How strongly can an electron–hole liquid bind?

Electrons of charge −1 and principal masses 1, 1 and 2 neutralize holes of charge 1 and principal masses 2, 2 and 6, in three dimensions, with Coulomb forces, in Hartree units. Both are fermions, whose numbers of flavours (spins and valleys, electrons first) are (1, 1), (1, 2), (2, 1), (2, 4) or (6, 2). We bound e, the least energy per hole over all numbers of particles.

The ratios of lower to upper bounds come from the printed numbers, and are rounded up.

Freeze one species, and let the other, with ν flavours and density ρ, move among them. By the Lieb–Thirring inequality its kinetic energy is at least K∫ρ^(5/3), with K = 0.3(6π²/(1.456ν))^(2/3)/m, where the geometric mean mass m is 1.26 for electrons and 2.885 for holes. Each step is rounded to the safe side.

Baxter's inequality bounds the whole Coulomb energy by −pΣ1/Dᵢ, Dᵢ being a moving particle's distance to the nearest frozen one, and p = 3. Add and subtract μ for each moving particle. Minimizing over ρ, the well (p/r − μ)₊ around each frozen particle costs at most w/√μ, with w = (π²/2)(0.6/K)^(3/2)p³. So e ≥ −μ − w/√μ.

Flavours | (1, 1) | (1, 2) | (2, 1) | (2, 4) | (6, 2)
electrons move: K | 2.815 | 2.815 | 1.773 | 1.773 | 0.8527
w | 13.12 | 13.12 | 26.23 | 26.23 | 78.65
best μ | 3.50 | 3.50 | 5.56 | 5.56 | 11.6
e ≥ | −10.6 | −10.6 | −16.7 | −16.7 | −34.7
holes move: K | 1.229 | 0.7747 | 1.229 | 0.4880 | 0.7747
w | 45.45 | 90.82 | 45.45 | 181.7 | 90.82
best μ | 8.02 | 12.7 | 8.02 | 20.2 | 12.7
e ≥ | −24.1 | −38.2 | −24.1 | −60.7 | −38.2

Thomas–Fermi theory keeps the screening. By Teller's theorem its molecules lie above their separate atoms. For an atom of charge z, any screened potential zχ(br)/r with χ(0) = 1 gives E ≥ −1.6π(0.6/K)^(3/2)z^(5/2)I/√b − z²bJ/2, with I = ∫χ^(5/2)dy/√y and J = ∫χ′²dy. The best b turns that into −cz^(7/3)/K.

χ(y) | I, a Beta function | J | c ≤
(1 − y)⁷, cut at 1 | B(1/2, 37/2) = 0.4149 | 49/13 | 2.287
(1 − y)⁸, cut at 1 | B(1/2, 21) = 0.3891 | 64/15 | 2.283
(1 + y)^(−9/2) | B(1/2, 43/4) = 0.5469 | 81/40 | 2.235
(1 + y)^(−5) | B(1/2, 12) = 0.5170 | 25/11 | 2.237

By the Lieb–Oxford inequality, exchange and correlation gain at most 1.64∫ρ^(4/3). A share x of the kinetic energy caps that at 1.64²/(4xK) for each moving particle. So e ≥ −a/(1 − x) − s/x, which at best is −(√a + √s)², with the atoms' a = 2.235/K and s = 0.6724/K. Finally, split H = (T₁ + θV) + (T₂ + (1 − θ)V) to use both kinetic energies. Bounds −A and −B go with the coupling's square, so e ≥ −θ²A − (1 − θ)²B, or −AB/(A + B) at best.

Flavours | (1, 1) | (1, 2) | (2, 1) | (2, 4) | (6, 2)
electrons move: a | 0.7940 | 0.7940 | 1.261 | 1.261 | 2.622
s | 0.2389 | 0.2389 | 0.3793 | 0.3793 | 0.7886
e ≥ | −1.91 | −1.91 | −3.03 | −3.03 | −6.29
holes move: a | 1.819 | 2.885 | 1.819 | 4.580 | 2.885
s | 0.5472 | 0.8680 | 0.5472 | 1.378 | 0.8680
e ≥ | −4.37 | −6.92 | −4.37 | −11.0 | −6.92
electrons' θ, by Teller | 0.70 | 0.78 | 0.59 | 0.78 | 0.52
e ≥, both, by Baxter | −7.37 | −8.30 | −9.87 | −13.1 | −18.2
e ≥, both, by Teller | −1.33 | −1.50 | −1.79 | −2.38 | −3.30

From above, distant excitons with a spherical 1s orbital and the direction-averaged reduced mass 9/11 give e ≤ −0.4090. Fermi seas at hole density n give tn^(2/3) − un^(1/3), or −u²/(4t) at best.

Flavours | (1, 1) | (1, 2) | (2, 1) | (2, 4) | (6, 2)
t, kinetic | 5.198 | 4.613 | 3.860 | 2.906 | 2.091
u, exchange | 1.827 | 1.640 | 1.637 | 1.301 | 1.226
e ≤, seas | −0.160 | −0.145 | −0.173 | −0.145 | −0.179
best lower/best upper | 3.26 | 3.67 | 4.38 | 5.82 | 8.07

So the matter is stable, and its binding is known to within a factor that runs from 3.26 to 8.07.